Local energies for the spin-1 XXZ model on an open chain of five sites

The bonds ⟨ij⟩ are 1–2, 2–3, 3–4, 4–5. H = Σ J [SᵢˣSⱼˣ + SᵢʸSⱼʸ + Δ SᵢᶻSⱼᶻ], in the sector whose total Sᶻ is N below its maximum. Enclose the lowest eigenvalue E₀ for
  (a) N = 2; J = 2; Δ = 3
  (b) N = 2; J = 2; Δ = 1
  (c) N = 2; J = 2; Δ = −1/2

Bounds are rounded outwards (lower ones down, upper ones up). Percentages come from the rounded numbers as printed.

(a) Turn sites 2 and 4 by π about z, which reverses the sign of the transverse terms (Marshall). Label each site by its number m of steps down from Sᶻ = 1, and write each coefficient as ψ times the root of the product of the binomial coefficients C(2, m). No off-diagonal element is positive, so by Perron–Frobenius some ground state is nonnegative and has every symmetry. Up to the site permutation (1 5)(2 4), the amplitudes (with their weights) are ψ₁ on 20000 (2), ψ₂ on 11000 (8), ψ₃ on 10100 (8), ψ₄ on 10010 (8), ψ₅ on 10001 (4), ψ₆ on 02000 (2), ψ₇ on 01100 (8), ψ₈ on 01010 (4), ψ₉ on 00200 (1). The weight w counts the configurations that share an amplitude, times that product. H is symmetric for the squared norm Σ wψ², and ⟨H⟩ = Σ wψ(Hψ)/Σ wψ². On the amplitudes, H acts as
  (Hψ)₁ = 12ψ₁ − 4ψ₂
  (Hψ)₂ = −ψ₁ + 12ψ₂ − 2ψ₃ − ψ₆
  (Hψ)₃ = −2ψ₂ + 6ψ₃ − 2ψ₄ − 2ψ₇
  (Hψ)₄ = −2ψ₃ + 6ψ₄ − 2ψ₅ − 2ψ₈
  (Hψ)₅ = −4ψ₄ + 12ψ₅
  (Hψ)₆ = −4ψ₂ − 4ψ₇
  (Hψ)₇ = −2ψ₃ − ψ₆ + 6ψ₇ − 2ψ₈ − ψ₉
  (Hψ)₈ = −4ψ₄ − 4ψ₇
  (Hψ)₉ = −8ψ₇
The row sums are 8, 8, 0, 0, 8, −8, 0, −8, −8, so E₀ ≥ −8 (Gershgorin).

For any positive ψ, the lowest level is a weighted average of the entry-by-entry ratios Hψ/ψ, as the overlap of ψ with that nonnegative ground state shows. So the least ratio is a lower bound (Barta), while ⟨H⟩ is an upper bound. ψ = (1, 1, 1, 1, 1, 2, 1, 2, 2) gives Hψ = (8, 7, 0, −2, 8, −8, −4, −8, −8), with ratios 8, 7, 0, −2, 8, −4, −4, −4, −4. The least gives E₀ ≥ −4, and ⟨H⟩ = (16 + 56 − 16 + 32 − 32 − 32 − 64 − 16)/(2 + 8 + 8 + 8 + 4 + 8 + 8 + 16 + 4) = −28/33 ≤ −0.8484.

ψ = (1, 1, 2, 3, 1, 8, 5, 10, 13) gives Hψ = (8, −1, −6, −8, 0, −24, −15, −32, −40), with ratios of about 8, −1, −3, −2.67, 0, −3, −3, −3.2, −3.08. The least gives E₀ ≥ −16/5 = −3.2, and ⟨H⟩ = (16 − 8 − 96 − 192 − 384 − 600 − 1280 − 520)/(2 + 8 + 32 + 72 + 4 + 128 + 200 + 400 + 169) = −3064/1015 ≤ −3.0187.

Hence −3.2 ≤ E₀ ≤ −3.0187, a gap of 6.0% of the trial energy's depth below the best unsymmetrized configuration (at 0). Numerically (uncertified) E₀ ≈ −3.0461, so the lower bound has 85% of the slack.

(b) Now
  (Hψ)₁ = 4ψ₁ − 4ψ₂
  (Hψ)₂ = −ψ₁ + 4ψ₂ − 2ψ₃ − ψ₆
  (Hψ)₃ = −2ψ₂ + 2ψ₃ − 2ψ₄ − 2ψ₇
  (Hψ)₄ = −2ψ₃ + 2ψ₄ − 2ψ₅ − 2ψ₈
  (Hψ)₅ = −4ψ₄ + 4ψ₅
  (Hψ)₆ = −4ψ₂ − 4ψ₇
  (Hψ)₇ = −2ψ₃ − ψ₆ + 2ψ₇ − 2ψ₈ − ψ₉
  (Hψ)₈ = −4ψ₄ − 4ψ₇
  (Hψ)₉ = −8ψ₇
The row sums are 0, 0, −4, −4, 0, −8, −4, −8, −8, so E₀ ≥ −8.

ψ = (1, 1, 2, 2, 1, 4, 3, 4, 5) gives Hψ = (0, −5, −8, −10, −4, −16, −15, −20, −24), with ratios 0, −5, −4, −5, −4, −4, −5, −5, −4.8. The least gives E₀ ≥ −5, and ⟨H⟩ = (−40 − 128 − 160 − 16 − 128 − 360 − 320 − 120)/(2 + 8 + 32 + 32 + 4 + 32 + 72 + 64 + 25) = −1272/271 ≤ −4.6937.

ψ = (2, 3, 6, 7, 4, 11, 10, 14, 17) gives Hψ = (−4, −13, −28, −34, −12, −52, −48, −68, −80), with ratios of about −2, −4.33, −4.67, −4.86, −3, −4.73, −4.8, −4.86, −4.71. The least gives E₀ ≥ −34/7 ≥ −4.8572, and ⟨H⟩ = (−16 − 312 − 1344 − 1904 − 192 − 1144 − 3840 − 3808 − 1360)/(8 + 72 + 288 + 392 + 64 + 242 + 800 + 784 + 289) ≤ −4.7363.

Hence −4.8572 ≤ E₀ ≤ −4.7363, a gap of 2.6% of the trial energy's depth below the best unsymmetrized configuration (at 0). Numerically E₀ ≈ −4.7490, so the lower bound has 89% of the slack.

(c) Now
  (Hψ)₁ = −2ψ₁ − 4ψ₂
  (Hψ)₂ = −ψ₁ − 2ψ₂ − 2ψ₃ − ψ₆
  (Hψ)₃ = −2ψ₂ − ψ₃ − 2ψ₄ − 2ψ₇
  (Hψ)₄ = −2ψ₃ − ψ₄ − 2ψ₅ − 2ψ₈
  (Hψ)₅ = −4ψ₄ − 2ψ₅
  (Hψ)₆ = −4ψ₂ − 4ψ₇
  (Hψ)₇ = −2ψ₃ − ψ₆ − ψ₇ − 2ψ₈ − ψ₉
  (Hψ)₈ = −4ψ₄ − 4ψ₇
  (Hψ)₉ = −8ψ₇
The row sums are −6, −6, −7, −7, −6, −8, −7, −8, −8, so E₀ ≥ −8.

ψ = (3, 3, 4, 4, 3, 5, 5, 5, 6) gives Hψ = (−18, −22, −28, −28, −22, −32, −34, −36, −40), with ratios of about −6, −7.33, −7, −7, −7.33, −6.4, −6.8, −7.2, −6.67. The least gives E₀ ≥ −22/3 ≥ −7.3334, and ⟨H⟩ = (−108 − 528 − 896 − 896 − 264 − 320 − 1360 − 720 − 240)/(18 + 72 + 128 + 128 + 36 + 50 + 200 + 100 + 36) = −1333/192 ≤ −6.9427.

ψ = (8, 9, 12, 13, 11, 13, 14, 16, 16) gives Hψ = (−52, −63, −84, −91, −74, −92, −99, −108, −112), with ratios of about −6.5, −7, −7, −7, −6.73, −7.08, −7.07, −6.75, −7. The least gives E₀ ≥ −92/13 ≥ −7.0770, and ⟨H⟩ = (−832 − 4536 − 8064 − 9464 − 3256 − 2392 − 11088 − 6912 − 1792)/(128 + 648 + 1152 + 1352 + 484 + 338 + 1568 + 1024 + 256) ≤ −6.9548.

Hence −7.0770 ≤ E₀ ≤ −6.9548, a gap of 2.5% of the trial energy's depth below the best unsymmetrized configuration (at −2). Numerically E₀ ≈ −6.9582, so the lower bound has 97% of the slack.